Ground-state phase diagram of the hard-core lattice gas on the centred rectangular lattice

The infinite centred rectangular lattice consists of the integer points (x, y) with x + y even, with metric R² = x² + 2y². Each site has an occupation n = 0 or 1, and H = Σ V nᵢnⱼ − Σ μ nᵢ, counting each pair once, with couplings labelled by symmetry class. No two particles may form a pair of class 1, 2, 3, 4 or 5.

class | R² | example | pairs per site
1 | 3 | (0,0) to (1,1) | 2
2 | 4 | (0,0) to (2,0) | 1
3 | 8 | (0,0) to (0,2) | 1
4 | 11 | (0,0) to (3,1) | 2
5 | 12 | (0,0) to (2,2) | 2
6 | 16 | (0,0) to (4,0) | 1
7 | 19 | (0,0) to (1,3) | 2

Bound the ground-state energy per site, E₀, for all real V₆, V₇ and μ.

With spatial averages θ = ⟨n⟩ and P = ⟨nᵢnⱼ⟩, the energy per site is E = −μθ + V₆P₆ + 2V₇P₇. An inequality that holds in every state of a small cluster can be averaged over all the cluster's symmetry images. That makes it a linear constraint on these moments in any configuration, periodic or not. Below, a, b, c, … are the values on a cluster's sites, in order, and brackets give the classes of their pairs.

On the pair a (0,0), b (4,0) [in class 6], L₁ = ⟨b(1−a)⟩ = θ − P₆ ≥ 0.
On the triangle a (0,0), b (2,0), c (1,3) [ab excluded; ac, bc in class 7], the integer N = a+b−c has ⟨N⟩ = θ and ⟨N²⟩ = 3θ − 4P₇, so N(N−1) ≥ 0 gives L₂ = θ − 2P₇ ≥ 0.
On a (1,−1), b (0,0), c (2,0), d (−1,1), e (1,1), f (3,1), g (0,2), k (2,2) [ab, ac, ad, ae, af, bc, bd, be, bf, bg, bk, cd, ce, cf, cg, ck, de, dg, dk, ef, eg, ek, fg, fk, gk excluded; df in 6; ag, ak in 7], N = a+b+c+d+e+f+g+k has ⟨N⟩ = 8θ and ⟨N²⟩ = 8θ + 2P₆ + 4P₇, so (N−1)(N−2) ≥ 0 gives L₃ = 1 − 8θ + P₆ + 2P₇ ≥ 0.
On a (−1,−1), b (1,−1), c (−2,0), d (0,0), e (2,0), f (−1,1), g (1,1), k (−2,2), l (0,2), m (2,2), add these lines, whose means follow the arrows:
  −(a + b + c + d + e + f + g + l) → −8θ
  ce − km → 0, in class 6
  ak + al + bl + bm → 4P₇
Over 23 allowed states the least sum is −1, so L₄ = 1 − 8θ + 4P₇ ≥ 0.

These, with the obvious P₆ ≥ 0 and P₇ ≥ 0, enclose a polytope with 5 vertices. As E is linear, its least value at a vertex bounds E₀ from below.

vertex | k with Lₖ = 0 | θ | P₆ | P₇ | E
I | 1, 2 | 0 | 0 | 0 | 0
II | 1, 2, 3, 4 | 1/6 | 1/6 | 1/12 | (V₆ + V₇ − μ)/6
III | 2, 3 | 1/7 | 0 | 1/14 | (V₇ − μ)/7
IV | 1, 4 | 1/8 | 1/8 | 0 | (V₆ − μ)/8
V | 3, 4 | 1/8 | 0 | 0 | −μ/8

Periodic structures realize these:
I: the empty lattice.
II: particles only where 3x − y ≡ 0 mod 12 (6-site cell).
III: particles only where x + 2y ≡ 0 mod 7 (7-site cell).
IV: particles only where 2x + y ≡ 0 mod 8 (8-site cell).
V: particles only where x + 2y ≡ 0 mod 8 (8-site cell).

As all 5 are realized, the bound is always exact. A realized vertex is a ground state wherever no adjacent vertex (in brackets) is lower:
I: V₆ + V₇ ≥ μ (II), V₇ ≥ μ (III), V₆ ≥ μ (IV), μ ≤ 0 (V).
II: μ ≥ V₆ + V₇ (I), μ ≥ 7V₆ + V₇ (III), μ ≥ V₆ + 4V₇ (IV), μ ≥ 4V₆ + 4V₇ (V).
III: μ ≥ V₇ (I), 7V₆ + V₇ ≥ μ (II), μ ≥ 8V₇ (V).
IV: μ ≥ V₆ (I), V₆ + 4V₇ ≥ μ (II), V₆ ≤ 0 (V).
V: μ ≥ 0 (I), 4V₆ + 4V₇ ≥ μ (II), 8V₇ ≥ μ (III), V₆ ≥ 0 (IV).

The last table starts from the box in which each moment has its own range, and admits the Lₖ by cluster size. It counts the region's vertices and those that a structure realizes. The searches whose results were kept took 0.08 s, with candidate clusters and inequalities already listed.

inequalities | vertices | realized | relative volume
none | 8 | 1 | 2150
up to 2 sites | 6 | 1 | 1080
up to 3 sites | 5 | 1 | 358
up to 8 sites | 5 | 4 | 1.07
up to 10 sites | 5 | 5 | 1.00